Bottom of the lowest band, from local energies, in an orthorhombic lattice with space group Pmc2₁

A particle in the infinite continuum has H = −∇² + V, where

V = −0.1 C₁ + 0.2 C₂ + 0.1 C₃ − 0.2 C₄
C₁ = cos y
C₂ = cos x
C₃ = sin y sin z
C₄ = cos x sin y cos z

The coordinates are the phases bᵢ·r of the cell's reciprocal basis, so ∇² = ∂x² + 0.75∂y² + 1.25∂z², with energies in units of ħ²b₁²/2m. Reciprocal vectors G = (h, j, l) have integer entries, and |G|² = h² + 0.75j² + 1.25l². Bound the least energy E₀, which is measured from V's mean.

Bounds are rounded outwards (lower ones down, upper ones up). Percentages come from the printed numbers.

Term by term V ≥ −(0.1×1 + 0.2×1 + 0.1×1 + 0.2×1) = −0.6, and subdividing the cell proves V ≥ v = −0.445. To improve on E₀ ≥ −0.445, write H = (∇ + ∇S)†·(∇ + ∇S) + ε, with S real and periodic. Here ε = V + ∇²S − |∇S|² is the local energy of exp(−S). The first term is nonnegative and annihilates exp(−S), so min ε ≤ E₀ ≤ max ε (Barta).

Build S from C₁, C₂, C₃ and C₄. Each symmetrized wave C below has −∇²C = tC, so its coefficient in ∇Cᵢ·∇Cⱼ is that in CᵢCⱼ times (tᵢ + tⱼ − t)/2.

wave | t | size at most
C₁ | 0.75 | 1
C₂ | 1 | 1
C₃ | 2 | 1
C₄ | 3 | 1
C₅ = cos x cos y | 1.75 | 1
C₆ = sin y cos z | 2 | 1
C₇ = cos x sin y sin z | 3 | 1
C₈ = cos 2y | 3 | 1
C₉ = cos 2x | 4 | 1
C₁₀ = sin 2y sin z | 4.25 | 1
C₁₁ = cos 2z | 5 | 1
C₁₂ = cos x sin 2y cos z | 5.25 | 1
C₁₃ = cos 2x sin y cos z | 6 | 1
C₁₄ = cos x sin 2z | 6 | 1
C₁₅ = cos 2x cos 2y | 7 | 1
C₁₆ = cos 2y cos 2z | 8 | 1
C₁₇ = cos 2x cos 2z | 9 | 1
C₁₈ = cos x cos 2y sin 2z | 9 | 1
C₁₉ = cos 2x cos 2y cos 2z | 12 | 1

C₁² = 1/2 + (1/2) C₈, so |∇C₁|² = 3/8 − (3/8) C₈
C₁C₂ = C₅, so ∇C₁·∇C₂ = 0
C₁C₃ = (1/2) C₁₀, so ∇C₁·∇C₃ = −(3/8) C₁₀
C₁C₄ = (1/2) C₁₂, so ∇C₁·∇C₄ = −(3/8) C₁₂
C₂² = 1/2 + (1/2) C₉, so |∇C₂|² = 1/2 − (1/2) C₉
C₂C₃ = C₇, so ∇C₂·∇C₃ = 0
C₂C₄ = (1/2) C₆ + (1/2) C₁₃, so ∇C₂·∇C₄ = (1/2) C₆ − (1/2) C₁₃
C₃² = 1/4 − (1/4) C₈ − (1/4) C₁₁ + (1/4) C₁₆, so |∇C₃|² = 1/2 − (1/8) C₈ + (1/8) C₁₁ − (1/2) C₁₆
C₃C₄ = (1/4) C₁₄ − (1/4) C₁₈, so ∇C₃·∇C₄ = −(1/8) C₁₄ + (1/2) C₁₈
C₄² = 1/8 − (1/8) C₈ + (1/8) C₉ + (1/8) C₁₁ − (1/8) C₁₅ − (1/8) C₁₆ + (1/8) C₁₇ − (1/8) C₁₉, so |∇C₄|² = 3/8 − (3/16) C₈ + (1/8) C₉ + (1/16) C₁₁ + (1/16) C₁₅ + (1/8) C₁₆ − (3/16) C₁₇ + (3/8) C₁₉

For S = s₁C₁ + s₂C₂ + s₃C₃ + s₄C₄, ε has mean −0.375 s₁² − 0.5 s₂² − 0.5 s₃² − 0.375 s₄², and its terms include C₁ times −0.1 − 0.75 s₁, C₂ times 0.2 − s₂, C₃ times 0.1 − 2 s₃ and C₄ times −0.2 − 3 s₄.

The coefficients −2/15, 0.2, 0.05 and −1/15 would make ∇²S cancel V. Tuned for a term-by-term estimate, S = −0.13 C₁ + 0.2 C₂ + 0.05 C₃ − 0.067 C₄ gives
ε = −0.029270875 − 0.0025 C₁ + 0.001 C₄ + 0.0134 C₆ + 0.0074916875 C₈ + 0.019438875 C₉ − 0.004875 C₁₀ − 0.0005930625 C₁₁ + 0.0065325 C₁₂ − 0.0134 C₁₃ − 0.0008375 C₁₄ − 0.0002805625 C₁₅ + 0.000688875 C₁₆ + 0.0008416875 C₁₇ + 0.00335 C₁₈ − 0.001683375 C₁₉.
The waves add up to at most 0.07692 in size, so E₀ ≥ −0.1062.

Tuned for the true minimum, S = −0.11 C₁ + 0.16 C₂ + 0.047 C₃ − 0.069 C₄ gives
ε = −0.020227375 − 0.0175 C₁ + 0.04 C₂ + 0.006 C₃ + 0.007 C₄ + 0.01104 C₆ + 0.0057063125 C₈ + 0.012204875 C₉ − 0.0038775 C₁₀ − 0.0005736875 C₁₁ + 0.0056925 C₁₂ − 0.01104 C₁₃ − 0.00081075 C₁₄ − 0.0002975625 C₁₅ + 0.000509375 C₁₆ + 0.0008926875 C₁₇ + 0.003243 C₁₈ − 0.001785375 C₁₉.
At (π/2, π/2, π), ε ≈ −0.0643, and subdivision proves −0.0716 ≤ ε ≤ 0.059 everywhere.

Since min ε is concave in S, it can be maximized numerically, and then proved by subdivision. The listed waves join S in order of their terms' sizes in the last ε above. The shortfall is measured from the upper end of −0.0292297 ≤ E₀ ≤ −0.0292296, which Ritz's method and a Schur complement give in 549 fully symmetric functions (the ground state is positive, so it has that symmetry).

waves in S | rounded coefficients of C₁, C₂, C₃, C₄ | E₀ ≥ | relative shortfall | time
C₁, C₂, C₃ and C₄ | −0.12, 0.16, 0.047, −0.070 | −0.0713 | 144% | 93 ms
+ C₆, C₉ | −0.12, 0.19, 0.048, −0.061 | −0.0489 | 67% | 0.1 s
+ C₈, C₁₂, C₁₃ | −0.13, 0.20, 0.050, −0.065 | −0.0358 | 22% | 0.3 s
+ C₁₀, C₁₄, C₁₇, C₁₈, C₁₉ | −0.13, 0.20, 0.050, −0.066 | −0.0328 | 12% | 0.5 s
+ C₅, C₇, C₁₁, C₁₅, C₁₆ | −0.13, 0.20, 0.050, −0.066 | −0.0320 | 9.5% | 0.98 s
+ 19 more from the previous row's ε | −0.13, 0.20, 0.050, −0.066 | −0.03014 | 3.1% | 1.1 s

Second-order perturbation theory gives −0.1²×(1/2)/0.75 − 0.2²×(1/2)/1 − 0.1²×(1/4)/2 − 0.2²×(1/8)/3 ≈ −0.02958, which is provably too low, by about 1.2% of |E₀|.

Scale V by λ, and compare the first row's bound and relative shortfall with those of the Schur complement on the 9 functions of least t, which lowers λV among the rest to a floor proved afresh for each λ. Barta's bounds use the unrounded coefficients.

λ | E₀ at most | floor of λV | rounded coefficients in S | Barta | Schur
0.25 | −0.0018475409 | −0.112 | −0.033, 0.048, 0.012, −0.017 | −0.00526 (185%) | −0.0018475498 (0.00048%)
1 | −0.0292296 | −0.445 | −0.12, 0.16, 0.047, −0.070 | −0.0713 (144%) | −0.0292385 (0.030%)
4 | −0.4071 | −1.78 | −0.29, 0.40, 0.16, −0.25 | −0.657 (61%) | −0.4137 (1.6%)
16 | −3.49 | −7.12 | −0.58, 0.80, 0.45, −0.75 | −4.19 (20%) | −4.63 (33%)

Barta's bound is the higher only at λ = 16.